Certified correlations of the spin-½ Heisenberg asymmetric sawtooth chain

Each cell n ∈ ℤ has spins aₙ and bₙ of length ½ (ħ = 1), and

H = Σₙ [aₙ·bₙ + 0.5 bₙ·aₙ₊₁ + 1.5 aₙ·aₙ₊₁].

Bound the mean of O = bₙ·bₙ₊₁, averaged over n, in every ground state, and then other correlations.

Bounds, including those on probabilities, are rounded outwards (lower ones down, upper ones up). Widths and probabilities come from the printed bounds.

The spectrum of O runs from −0.75 to 0.25. A matrix-product state of bond dimension χ = 48 has energy at most U = −0.896 per cell. A ground state of H is a trial state for H + tΣₙO, so if that operator's energy is at least L(t), then t⟨O⟩ ≥ L(t) − U.

For t = 1, that operator is the sum of the translates of

K = 0.42 a₂·b₂ + 0.58 a₃·b₃ + 0.22 b₁·a₂ − 0.04 b₂·a₃ + 0.32 b₃·a₄ + 0.72 a₂·a₃ + 0.78 a₃·a₄ + 0.52 b₁·b₂ + 0.48 b₂·b₃.

The sectors of K begin at −1.3366 for total spin 0, −1.3371 for 1, −0.469 for 2 and 1 for 3. So ⟨O⟩ ≥ (−1.338 + 0.896)/1 ≥ −0.442.

For t = −0.25, take

K = 0.2 a₁·b₁ + 0.8 a₂·b₂ + 0.2 b₁·a₂ + 0.3 b₂·a₃ + 0.75 a₁·a₂ + 0.75 a₂·a₃ − 0.25 b₁·b₂.

The sectors of K begin at −0.921 for total spin ½, −0.9262 for 3/2 and 0.6875 for 5/2. So ⟨O⟩ ≤ (−0.927 + 0.896)/(−0.25) ≤ 0.124.

Averaged over translations, any state's density matrix on the consecutive sites b₁, a₂, b₂, a₃, b₃, a₄, b₄, a₅, b₅, a₆ (written b₁…a₆) has equal marginals on its first and last eight spins. Minimizing the energy over all such matrices, at round values of t picked with hindsight from the optimization below, gives:

t | L(t) | ⟨O⟩
−0.2 | −0.8461 | ≤ −0.249
−0.1 | −0.8704 | ≤ −0.256
−0.05 | −0.8838 | ≤ −0.244
0.05 | −0.9124 | ≥ −0.328
0.1 | −0.9275 | ≥ −0.315
0.2 | −0.9592 | ≥ −0.316

With t optimized for each side, and shown rounded, the interval closes as follows. Each row rests on separate certificates, which are not printed. At infinite t, H drops out, which leaves a bound on O alone, such as an end of its spectrum. Widths are fractions of the operator's spectral range.

best cluster tried of each length, by L(0) | L(0) | best t (lower, upper) | ⟨O⟩ | width | time
a₁…b₂ | −1.184 | ∞, −∞ | −0.75 to 0.25 | 100% | 0.05 s
a₁…a₃ | −0.931 | 0.343, −0.189 | −0.555 to 0.098 | 65% | 0.07 s
b₁…a₄ | −0.924 | 0.72, −0.1302 | −0.439 to −0.096 | 34% | 0.1 s
a₁…a₄ | −0.910 | 0.3847, −0.155 | −0.404 to −0.214 | 19% | 0.1 s
a₁…b₄ | −0.910 | 0.3847, −0.164 | −0.404 to −0.218 | 19% | 0.2 s
a₁…a₅ | −0.8990 | 0.165, −0.147 | −0.330 to −0.253 | 7.7% | 0.4 s
b₁…a₆ | −0.8978 | 0.13, −0.12 | −0.314 to −0.257 | 5.7% | 2 s

Without any U, b₁…a₆ allows −0.468 to 0.25; with U = −0.49999 (χ = 1), −0.468 to 0.25; with U = −0.854 (χ = 2), −0.407 to −0.039; with U = −0.884 (χ = 4), −0.359 to −0.191.

The same method bounds other means. The last two columns, from the density matrix that gives L(0) and from the trial state, are uncertified.

operator | spectral range | proved on b₁…a₆ | width | at L(0) | trial state
aₙ·bₙ | 1 | −0.597 to −0.521 | 7.6% | −0.561 | −0.568
bₙ·aₙ₊₁ | 1 | 0.170 to 0.203 | 3.3% | 0.188 | 0.180
aₙ·aₙ₊₁ | 1 | −0.316 to −0.258 | 5.8% | −0.287 | −0.279
bₙ·bₙ₊₁ | 1 | −0.314 to −0.257 | 5.7% | −0.286 | −0.278
aₙ·bₙ₊₁ | 1 | 0.188 to 0.214 | 2.6% | 0.202 | 0.200
bₙ·aₙ₊₂ | 1 | −0.130 to −0.052 | 7.8% | −0.092 | −0.070
aₙ·aₙ₊₂ | 1 | 0.072 to 0.129 | 5.7% | 0.101 | 0.085
bₙ·bₙ₊₂ | 1 | 0.067 to 0.147 | 8.0% | 0.110 | 0.091
aₙ·bₙ₊₂ | 1 | −0.153 to −0.082 | 7.1% | −0.117 | −0.105

These averages over n have consequences. The spins aₙ and bₙ are entangled for at least some n, as −0.521 < −0.25, the limit for separable states, and form a singlet with mean probability 77.1 to 84.7%. The term 0.5 bₙ·aₙ₊₁ has a positive mean energy, at least 0.085. The spins aₙ and aₙ₊₁ are entangled for at least some n, as −0.258 < −0.25, and form a singlet with mean probability 50.8 to 56.6%. The spins bₙ and bₙ₊₁ are entangled for at least some n, as −0.257 < −0.25, and form a singlet with mean probability 50.7 to 56.4%.